Bounds on the charge gap of a C₁₂H₁₂ hydrocarbon with one heptagon in the Hubbard model

The molecule is C₁₂H₁₂, with the SMILES C=CC(=C)C=C1C=CC=CC=C1. Its 12 carbons, numbered in that order, have one π orbital each, and the 12 bonds are 1–2–3–4, 5–6–…–12, 3–5 and 6–12. The Hamiltonian is H = −t Σ hᵢⱼ + U Σ nᵢ↑nᵢ↓, where hᵢⱼ = Σσ (c†ᵢσ cⱼσ + h.c.) hops along a bond. Here t = 1 and U = 3, so energies are in units of t.

E(N) is the lowest energy of this finite lattice model with N π electrons and any spin. We bound Δ = E(13) + E(11) − 2E(12), the model's ionization energy less its electron affinity.

Bounds are rounded outwards (lower ones down, upper ones up). Differences and percentages come from the printed numbers.

The Hückel levels are −2.1768, −1.8304, −1.3659, −1.2470, −0.7332, −0.1445, 0.4450, 0.5513, 0.8672, 1.7071, 1.8019 and 2.1252, so 12 free electrons close a shell below a gap of 0.5895. Atom by atom, the frontier orbitals are (0.08, 0.01, −0.08, −0.57, 0.55, 0.16, −0.26, −0.20, 0.23, 0.23, −0.20, −0.26) at −0.1445 and (0, 0, 0, 0, 0, 0, 0.52, −0.23, −0.42, 0.42, 0.23, −0.52) at 0.4450.

energy | N = 11 | N = 12 | N = 13 | second difference
free electrons | −14.8511 | −14.9956 | −14.5506 | 0.5895
least interaction energy | 0 | 0 | 3 | 3
best determinant found (upper bounds) | −7.949 | −6.722 | −4.718 | 0.777
Lanczos vector (upper bounds) | −9.307 | −8.126 | −6.013 | 0.932

The Lanczos vectors have spins 1/2, 0 and 1/2. To prove Δ > 0, lower bounds on E(11) and E(13) must add up to more than 2×(−8.126) = −16.252. For each N we minimize ⟨H⟩ over moments for which ⟨A†B⟩ is a positive semidefinite matrix and ⟨A†(Σnᵢ − N)⟩ = 0, averaging over the symmetry (7↔12, 8↔11, 9↔10), and verify the dual solution in interval arithmetic. For N = 11 and 13 every multiplet has a member with total Sᶻ = ½, so that is fixed too. Rung 0 draws A and B from 1, cᵢσ, nᵢ, nᵢ↑nᵢ↓, cᵢ↑cᵢ↓ and the spins Sᵢ, and each later rung adds a family, all together with adjoints, spin-rotated images and i ↔ j.

rung | added | most moments | seconds | E(11) ≥ | E(12) ≥ | E(13) ≥ | Δ ≥ | Δ ≤
0 | – | 564 | 1.0 | −14.852 | −14.862 | −11.549 | −10.149 | 14.404
1 | nᵢ↓cᵢ↑ on the 12 atoms | 810 | 1.2 | −10.183 | −9.121 | −7.130 | −1.061 | 2.922
2 | Sᶻᵢcⱼ↑ + S⁻ᵢcⱼ↓ on the 12 bonds | 1690 | 7.7 | −9.728 | −8.588 | −6.577 | −0.053 | 1.856
3 | Sᶻᵢcₖ↑ + S⁻ᵢcₖ↓ on the 14 pairs i, k two bonds apart | 3434 | 44 | −9.572 | −8.385 | −6.423 | 0.257 | 1.450

Rung 3 is the first to prove Δ > 0. By the last, 12 electrons are favoured over both 11 and 13 for every chemical potential between −8.126 + 9.572 = 1.446 and −6.423 + 8.126 = 1.703. The last brackets on the three energies are 0.265, 0.259 and 0.410 wide, which makes that on Δ 1.193 wide, or 128% of the trial states' |Δ|.

Rung 2 gives these bounds when it is told less about the sector.

rung 2 with | E(11) ≥ | E(12) ≥ | E(13) ≥ | Δ ≥ | Δ ≤
no condition on Sᶻ | −9.784 | −8.588 | −6.606 | −0.138 | 1.856
only ⟨Σnᵢ⟩ = N | −9.784 | −8.588 | −6.606 | −0.138 | 1.856

These are some of the last rung's uncertified moments, with the symmetry-averaged trial states' in brackets.

moment | N = 11 | N = 12 | N = 13
⟨n₁⟩ | 0.970 (0.987) | 1.002 (1.002) | 1.046 (1.014)
⟨n₂⟩ | 0.975 (0.991) | 1.002 (1.002) | 1.039 (1.010)
⟨n₃⟩ | 0.938 (0.961) | 1.007 (1.008) | 1.089 (1.048)
⟨n₄⟩ | 0.943 (0.965) | 1.008 (1.010) | 1.092 (1.062)
⟨n₅⟩ | 0.930 (0.943) | 1.021 (1.032) | 1.125 (1.133)
⟨n₆⟩ | 0.892 (0.876) | 1.003 (1.012) | 1.092 (1.073)
⟨n₇⟩ | 0.889 (0.877) | 0.990 (0.981) | 1.092 (1.129)
Σ⟨nᵢ↑nᵢ↓⟩ | 1.166 (1.283) | 1.483 (1.563) | 2.106 (2.260)

For other values of U rung 2 gives:

U | E(11) | E(12) | E(13) | Δ ≥ | trial Δ | Δ ≤
1 | [−12.681, −12.596] | [−12.311, −12.208] | [−11.415, −11.281] | 0.320 | 0.539 | 0.745
2 | [−11.007, −10.762] | [−10.215, −9.920] | [−8.802, −8.450] | 0.031 | 0.628 | 1.218
4 | [−8.751, −8.173] | [−7.325, −6.764] | [−4.641, −3.905] | 0.136 | 1.450 | 2.572
8 | [−6.524, −5.644] | [−4.409, −3.862] | [1.512, 2.530] | 2.712 | 4.610 | 5.704
16 | [−4.922, −3.979] | [−2.342, −2.012] | [11.090, 12.114] | 10.192 | 12.159 | 12.819